The ground-state spin of Fe₆ as a sulfide-bridged octahedron

Sites 1, 2, 4, 5 are Fe³⁺ (s = 5/2); sites 3, 6 are Fe²⁺ (s = 2). H = Σ J Sᵢ·Sⱼ over 12 bonds (model values, cm⁻¹):
J = 400 on 1–2, 4–5
J = 200 on 1–3, 1–5, 1–6, 2–3, 2–4, 2–6, 3–4, 3–5, 4–6, 5–6
Without diagonalizing, which total spin from 0 to 14 has the least energy E(S)? M is the total Sᶻ.

Bounds are rounded outwards (lower ones down, upper ones up) unless marked “about”. Differences and the percentage come from the printed bounds.

Lieb–Mattis fails on the loop 1–2–3–1, with its 3 antiferromagnetic bonds. A best collinear state turns 2, 5 down and frustrates 1–3, 1–6, 3–4, 4–6, for an energy −15500 + 2×4000 = −7500 and |M| = 4. Others tie with it at |M| = 0.

S(A) sums the spins on the sites A, and a ⊗ b → c gives the sizes of two spins and of their sum. In a coupled state Sᵢ acts as gᵢS(A) (projection theorem), with g = 1 at first. Joining A to B adds the energy K times the product S(A)·S(B), where K = Σ J gᵢgⱼ over the bonds between them:
  Align S(1,4) to 5: g = 1/2.
  Align S(2,5) to 5: g = 1/2.
  Align S(3,6) to 4: g = 1/2.
  S(1,4) with S(2,5), 5 ⊗ 5 → 3: product (12 − 30 − 30)/2 = −24, K = 2×400×(1/2)×(1/2) + 2×200×(1/2)×(1/2) = 300, energy −7200; g scales by 1/2 and 1/2.
  S(1,2,4,5) with S(3,6), 3 ⊗ 4 → 1: product (2 − 12 − 20)/2 = −15, K = 8×200×(1/4)×(1/2) = 200, energy −3000.
So min E ≤ −7200 − 3000 = −10200, with S = 1. A matrix-product state certifies E(1) ≤ −10280. Any sector with a lower bound above that is out.

Split H − 800M into solvable pieces, whose minima add up to a lower bound. M′ is a piece's own M:
  75 S(1,2,3)² − 300M′ is least at spin 1: 75×2 − 300×1 = −150; likewise S(1,2,6)², S(3,4,5)² and S(4,5,6)²
  25 S(1,3,5)² − 100M′ is least at spin 1: 25×2 − 100×1 = −50; likewise S(1,5,6)², S(2,3,4)² and S(2,4,6)²
  100 S(1,4)·S(2,5) is least at 5 ⊗ 5 → 0: 100×(−30) = −3000
Bonds in several pieces get their full J: 2×150 + 100 = 400 on 1–2; 150 + 50 = 200 on 1–3; 100 + 2×50 = 200 on 1–5 (and bonds equivalent by symmetry). The pieces' fields total 2×300 + 2×100 = 800 on every site. Subtract the squares' s(s+1) terms, 9400. The sum is −4×150 − 4×50 − 3000 − 9400 = −13200, so at M = S, E(S) ≥ −13200 + 800S. That reaches −10280 at S ≈ 3.65, and excludes S ≥ 4.

A moment bound minimizes ⟨H⟩ requiring only ⟨O†O⟩ ≥ 0 for spin polynomials O of a given degree (at degree 3, scalars and vectors on connected sites), and that S² acts as S(S+1) in the moments used. Optimality adds two facts about a sector's lowest state: ⟨[H, Sᵢ·Sⱼ×Sₖ]⟩ = 0, and ⟨[O, [H, O]]⟩ ≥ 0 for O = Σ c Sᵢ·Sⱼ. Certified bounds on E(S) (costs are for S = 1), with a dash where one wasn't run:
S | multiplets | degree 1 (5 moments, <0.1 s) ≥ | degree 2 (33, <0.1 s) ≥ | + optimality (33, <0.1 s) ≥ | + degree 3 (147, 0.8 s) ≥ | trial ≤
0 | 90 | −11701 | −10089 | −10089 | −10067 | −10065
1 | 255 | −12093 | −10299 | −10299 | −10281 | −10280
2 | 381 | −12001 | −10206 | −10206 | −10192 | −10191
3 | 454 | −11598 | −9811 | – | – | –
The spins not listed are already excluded.

Degree 1 removes none; degree 2 removes S = 0, 2 and 3. E(1) is enclosed to 1 cm⁻¹ (0.0097% of 10280). So the ground state has S = 1, and not the collinear 0 or 4. The lowest level of another spin lies between −10192 + 10280 = 88 and −10191 + 10281 = 90 cm⁻¹ higher. In H − hM, no higher spin crosses before h = 88 cm⁻¹, about 94 T at g = 2 (0.9337 cm⁻¹ per tesla).

Uncertified mean ⟨Sᶻᵢ⟩ at M = S = 1 in the last relaxation (trial state in brackets): −0.38 (−0.38) on {1,2,4,5}, 1.25 (1.25) on {3,6}. Over all sites they add up to M, apart from rounding.